Sums of squares for the gap of a qutrit chain with a matrix-product ground state

On an infinite chain with the states |0⟩, |1⟩, |2⟩, Ω has amplitudes ⋯A(s₁)A(s₂)⋯, where
A(0) = [[1,0], [1,1]]
A(1) = [[1,1], [−1,1]]
A(2) = [[0,0], [1,1]]
In H = Σhᵢ, each h projects 2 adjacent sites on the kernel of their density matrix in Ω. Bound the bulk gap Δ.

All bounds are rounded outwards (lower ones down, upper ones up). The percentage width comes from the printed bounds, as does the factor after “at least”, which is rounded down.

The entries of A(s₁)A(s₂) give the 2-site states that occur in Ω:
(1,1): |00⟩ + |01⟩ + 2|10⟩ + |12⟩
(1,2): |01⟩ + |10⟩ + 2|11⟩ + |12⟩
(2,1): 2|00⟩ + |02⟩ − 2|11⟩ + |12⟩ + 2|20⟩ + |22⟩
(2,2): |00⟩ + 2|01⟩ + |02⟩ + |10⟩ + |12⟩ + |20⟩ + 2|21⟩ + |22⟩
They span 4 of 9 dimensions. Products of length 2 span all 2×2 matrices and 3 sites have exactly 4 zero-energy states. So on any longer stretch those differ only by their end indices, and Ω is the infinite chain's only one. The range of h is the orthogonal complement, spanned by these orthogonal vectors (squared norms in brackets):
φ₁ = |02⟩ − |22⟩ (2)
φ₂ = |00⟩ + |01⟩ − |02⟩ − |10⟩ − |22⟩ (5)
φ₃ = 2|01⟩ + |02⟩ − 2|12⟩ − 2|21⟩ + |22⟩ (14)
φ₄ = 4|00⟩ − 2|01⟩ + |02⟩ + 2|11⟩ − 2|12⟩ − 2|20⟩ + |21⟩ + |22⟩ (35)
φ₅ = 6|01⟩ + 10|02⟩ − 14|10⟩ − 7|11⟩ + 22|12⟩ − 28|20⟩ − 6|21⟩ + 10|22⟩ (1785)

The transfer map E(X) = ΣA(s)XA(s)ᵀ is [[2,1,1,1], [0,2,−1,1], [0,−1,2,1], [3,1,1,3]] on X₁₁,X₁₂,X₂₁,X₂₂. From (x − 3)(x − 5)(x² − x + 1) = 0 its top eigenvalue is λ = 5, with left eigenvector L = [[2,1], [1,2]] and right R = [[2,1], [1,4]]. The next in modulus is 3, so the correlation length is 1.96.

Upper bound. Superpose, with phases zˣ = e^(ikx), the states in which site x has B in place of A, where B(0) = e₁₂ − 3e₂₁, B(1) = −e₁₁ − 2e₂₁ − 4e₂₂, B(2) = −e₂₁ in matrix units eᵢⱼ. A term of H feels only the copies with B under it, and each φ contributes:
φ | N = ⟨φ|BA + zAB⟩ | tr(N†LNR)/‖φ‖²
φ₁ | e₁₁ + e₁₂ | 8
φ₂ | 2ze₁₁ + e₁₂ − ze₂₁ + (1−2z)e₂₂ | 68/5 − (42/5) cos k
φ₃ | −e₁₁ + 3e₁₂ + 4e₂₁ + 4e₂₂ | 208/7
φ₄ | (5−2z)e₁₁ + (1−4z)e₁₂ + (7−5z)e₂₁ + (1−2z)e₂₂ | 1032/35 − (914/35) cos k
φ₅ | (25+35z)e₁₁ + (23+14z)e₁₂ + (−2+91z)e₂₁ + (−2+14z)e₂₂ | 24796/595 + (854/51) cos k
The sum 72872/595 − 17.77 cos k, over λ²tr(LR) = 350, is the energy per site: 0.2992 at k = 0. Less their component −37/35 along Ω, copies 0,1,2,3 sites apart overlap by 2.28, 1.31, 0.777, 0.468, and the Fourier sum of all overlaps is the squared norm per site, 8.791. So Δ ≤ 0.0341. The single mode Σₓe^(ikx)(Oₓ − ⟨O⟩)Ω with O = |1⟩⟨0| and k = 0 gives 0.0782. Optimizing B on 1, 2, 3, 4, 5 sites (8, 24, 72, 216, 648 parameters, 2 s) gives Δ ≤ 0.03285, 0.03252, 0.03249, 0.03249, 0.03249 at k = 0.

Lower bounds. Let εₘ be the least nonzero level of m consecutive terms with open ends. Terms more than 1 apart commute, so their products are ≥ 0, and ‖h‖ ≤ 1. Squaring the block and adding its translates, as Knabe did, then gives Δ ≥ (mεₘ − 1)/(m − 1), which no length below makes positive. More flexibly, a semidefinite program makes Σᵢⱼhᵢhⱼ/(m − |i − j|) − γΣhᵢ/m + Y⊗1 − 1⊗Y ≥ 0 on the block, where Y acts on the excited states of m − 1 terms, within each class of strings that they connect. Over all translates Y cancels and only distant products are missing, so H² ≥ γH and Δ ≥ γ.
m | largest matrix | εₘ ≥ | unknowns in Y | γ | seconds
2 | 27 | 0.1857 | 15 | fails (≈ −0.030) | 0.01
3 | 81 | 0.1180 | 276 | 0.0310 | 0.1
4 | 243 | 0.0868 | 3003 | 0.03231 | 9

What mattered at m = 3. Each version of that inequality is limited by a worst block state (uncertified), whose products at distance 0, 1, … add up to about the best γ, in units of its energy. With Y = 0 it has 21, 50, 29% of its energy on successive terms, whereas Y forces equal shares.
version | products by distance | γ
Y = 0 | 1.000, −1.324, 0.006 | none
no products beyond distance 1 | 1.0000, −0.9866 | 0.0133
full | 1.0000, −0.9744, 0.0054 | 0.0310

So 0.03231 ≤ Δ ≤ 0.03249, a width of 0.55% of the upper bound. The level ε₄ exceeds Δ by a factor of at least 2.6. A ring of 9 sites has gap 0.03248 (uncertified).